Weighted clusters for the mixed-spin (1, 1/2) Heisenberg model on the boracite net

Spins 1 (A sites) and 1/2 (B sites) sit on the infinite boracite net (four- and three-coordinated sites). Its 3D cell has seven sites (A1 to A3, B1 to B4), and B4(1,0,0) is B4 shifted by (1,0,0) cells. Each cell's twelve bonds are equivalent, with J = 1: A1–B1, A1–B2, A1–B3, A1–B4(1,0,0), A2–B1, A2–B2(−1,−1,0), A2–B3(0,−1,0), A2–B4, A3–B1(0,0,1), A3–B2(−1,0,1), A3–B3, A3–B4.
H = Σ J Sᵢ·Sⱼ counts each bond once, with ħ = 1. Bound the ground-state energy per site, e.

Bounds are rounded outwards (lower ones down, upper ones up). Gaps and percentages come from the printed numbers.

Let c be the mean of ⟨S·S⟩ over the bonds. Then e = (12/7)c. Adding angular momenta shows 3c ≥ −2 on a three-arm star (B1, A1, A2, A3(0,0,−1)). Multiplying by 4/7 gives e ≥ −1.1429.

Any state bounds e from above. These repeat a unit along the given cell vectors, perhaps with commuting or disjoint gates on top, so that interval arithmetic can evaluate them on the infinite lattice.
optimized unit | repeated by | e ≤
seven unentangled spins | (1,0,0) (0,1,0) (0,0,1) | −0.8571
seven spins with 12 commuting gates exp(−iθSᶻSᶻ), one a bond, in local axes | (1,0,0) (0,1,0) (0,0,1) | −1.0447
one 12-site and one 9-site cluster | (1,1,−1) (1,0,1) (0,1,1) | −0.9910
one 12-site and one 9-site cluster joined by three 4-site and three 3-site gates | (1,1,−1) (1,0,1) (0,1,1) | −1.0489

For Anderson's cluster bound, spread one cell's total coupling, 12 for c, over the matching terms in a cluster, to make an operator W. Averaged over its symmetry copies, ⟨W⟩ = 7e in the ground state, so e ≥ λ/7 for its lowest eigenvalue λ. The weights can be tuned, and other terms added with weights that cancel over equivalent places, since neither changes that average. These are six of 41 clusters tried with tuned weights, each the best trade-off of bound and simplicity in its size range, except IV, picked as a weaker contrast:
I, B1 with two of its three neighbours: B1, A2, A3(0,0,−1)
II, B1 with its three neighbours: B1, A1, A2, A3(0,0,−1)
III, A1 with three of its four neighbours and four further sites: A1, B1, B2, B4(1,0,0), A2, A3(0,0,−1), A2(1,0,0), A3(1,0,−1)
IV, an octagon: A1, B1, A2, B3(0,−1,0), A1(0,−1,0), B2(0,−1,0), A2(1,0,0), B4(1,0,0)
V, B1 with its three neighbours and six further sites: B1, A1, A2, A3(0,0,−1), B3, B4, B2(−1,0,0), A3, A1(−1,0,0), A2(0,1,0)
VI, a hexagon with five of its nine neighbours and one further site: A1, B1, A2, B4, A3, B3, A3(0,0,−1), A1(−1,0,0), A2(0,1,0), B2(−1,0,0), B1(0,0,1), B2(−1,0,1)

The table has certified lower bounds on e, with the number of free weights in brackets. The gap is from a row's best bound to the best trial state's energy, relative to that energy's magnitude, 1.0489.
cluster | sites | bonds | equal weights | tuned weights | added pair terms | added four-site terms | gap | seconds
I | 3 | 2 | −1.2858 | none free | none free | not run | 23% | <0.1
II | 4 | 3 | −1.1429 | none free | none free | none free | 9.0% | <0.1
III | 8 | 7 | −1.1959 | −1.1402 (3) | −1.1257 (10) | −1.1255 (18) | 7.3% | 1
IV | 8 | 8 | −1.2481 | none free | none free | none free | 19% | <0.1
V | 10 | 12 | −1.1200 | none free | none free | none free | 6.8% | 0.2
VI | 12 | 14 | −1.1490 | −1.1185 (4) | −1.1082 (18) | not run | 5.7% | 7
On VI, tuned weights close 30% of the gap from −1.1490 and added pair terms 10%. The 4 sites of II beat the 8 of IV by 0.1052.

Number the sites of V from 1 to 10. Equal weights put 1 for c on 1–2, 1–3, 1–4, 2–5, 3–6, 4–7, 5–8, 5–10, 6–8, 6–9, 7–9, 7–10. For total Sᶻ = 2, 3, 4, 5, 6, W's lowest levels are −7.8396, −7.8396, −7.8396, −5.0308, −1.7016, and no other sector goes below the least of them. Interval Cholesky factorization proves W ≥ −7.8397, so e ≥ −1.1200.

The best lower bound is the table's entry for VI with added pair terms, whose certificate isn't printed. So −1.1082 ≤ e ≤ −1.0489, which is 0.1918 to 0.2511 below the unentangled state's −0.8571. Quantum Monte Carlo on 1512 sites at temperature 1/20 gives an uncertified −1.0704 ± 0.0002, 64% of the way from the lower bound to the upper.